Symmetry sectors of the spin-1/2 XXZ model on a trigonal bipyramid

The bonds ⟨ij⟩ are 1–2, 1–3, 1–4, 1–5, 2–3, 2–4, 2–5, 3–4, 3–5. H = Σ J [SᵢˣSⱼˣ + SᵢʸSⱼʸ + Δ SᵢᶻSⱼᶻ], in the sector whose total Sᶻ is N below its maximum. Enclose the lowest eigenvalue E₀, and find its symmetry, for
  (a) N = 2; J = 16 on 1–2, 1–3, 2–3 and 4 elsewhere; Δ = 2
  (b) N = 2; J = 4; Δ = 2
  (c) N = 2; J = 4; Δ = −2

The distance from E₀ to the levels of any other sector is rounded down.

(a) Split the 10 states by their signs under the site swap (1 2)(4 5) and the site swap (1 2). In a sector, the amplitudes of a few configurations fix the rest, and each row below gives Hψ at one of them.

Sector (+ +), on ↓↓↑↑↑, ↓↑↓↑↑, ↓↑↑↓↑, ↑↑↓↓↑, ↑↑↑↓↓: [[−12, 16, 8, 0, 0], [8, −4, 4, 4, 0], [2, 2, 0, 8, 2], [0, 4, 16, −8, 2], [0, 0, 8, 4, 12]]. Its characteristic polynomial is x⁵ + 12x⁴ − 432x³ − 3072x² + 40896x + 29952 = (x² + 36x + 312)(x³ − 24x² + 120x + 96). At x = −1 − u, x³ − 24x² + 120x + 96 is −(u³ + 27u² + 171u + 49), which has no zero for u ≥ 0. The lowest root is −18 − 2√3 ≈ −21.4641.

Sector (+ −), on ↓↑↑↓↑: one level, −16.

Sector (− +), on ↓↑↑↓↑, ↑↑↓↓↑: [[0, 8], [16, −8]]. Its polynomial is x² + 8x − 128 = (x − 8)(x + 16). The lowest root is −16.

Sector (− −), on ↓↑↓↑↑, ↓↑↑↓↑: [[−20, 4], [2, −16]]. Its polynomial is x² + 36x + 312. The lowest root is −18 − 2√3 ≈ −21.4641.

So E₀ = −18 − 2√3 ≈ −21.4641, in sectors (+ +) and (− −). Every level of the other sectors is at least 5.46 higher.

(b) Split the 10 states by their signs under the site swap (1 2)(4 5) and the site swap (1 2).

Sector (+ +), on ↓↓↑↑↑, ↓↑↓↑↑, ↓↑↑↓↑, ↑↑↓↓↑, ↑↑↑↓↓: [[−6, 4, 8, 0, 0], [2, −4, 4, 4, 0], [2, 2, 0, 2, 2], [0, 4, 4, −2, 2], [0, 0, 8, 4, −6]]. Its polynomial is x⁵ + 18x⁴ + 36x³ − 840x² − 4608x − 6336 = (x² + 12x + 24)(x³ + 6x² − 60x − 264). At x = −9.4 − u, x³ + 6x² − 60x − 264 is −(u³ + 22.2u² + 92.28u + 0.424). The lowest root is −6 − 2√3 ≈ −9.4641.

Sector (+ −), on ↓↑↑↓↑: one level, −4.

Sector (− +), on ↓↑↑↓↑, ↑↑↓↓↑: [[0, 2], [4, −2]]. Each diagonal entry, less the sizes of the rest of its row, gives the start of a Gershgorin disc: −2, −6. So no level is below −6.

Sector (− −), on ↓↑↓↑↑, ↓↑↑↓↑: [[−8, 4], [2, −4]]. Its polynomial is x² + 12x + 24. The lowest root is −6 − 2√3 ≈ −9.4641.

So E₀ = −6 − 2√3 ≈ −9.4641, in sectors (+ +) and (− −). Every level of the other sectors is at least 3.46 higher.

(c) Split the 10 states by their signs under the site swap (1 2)(4 5) and the site swap (1 2).

Sector (+ +), on ↓↓↑↑↑, ↓↑↓↑↑, ↓↑↑↓↑, ↑↑↓↓↑, ↑↑↑↓↓: [[6, 4, 8, 0, 0], [2, 8, 4, 4, 0], [2, 2, 4, 2, 2], [0, 4, 4, 2, 2], [0, 0, 8, 4, 6]]. Its polynomial is x⁵ − 26x⁴ + 180x³ − 152x² − 1088x − 576 = (x² − 4x − 8)(x³ − 22x² + 100x + 72). At x = −1 − u, x³ − 22x² + 100x + 72 is −(u³ + 25u² + 147u + 51). The lowest root is 2 − 2√3 ≈ −1.4641.

Sector (+ −), on ↓↑↑↓↑: one level, 0.

Sector (− +), on ↓↑↑↓↑, ↑↑↓↓↑: [[4, 2], [4, 2]]. Its polynomial is x² − 6x = x(x − 6). The lowest root is 0.

Sector (− −), on ↓↑↓↑↑, ↓↑↑↓↑: [[4, 4], [2, 0]]. Its polynomial is x² − 4x − 8. The lowest root is 2 − 2√3 ≈ −1.4641.

So E₀ = 2 − 2√3 ≈ −1.4641, in sectors (+ +) and (− −). Every level of the other sectors is at least 1.46 higher.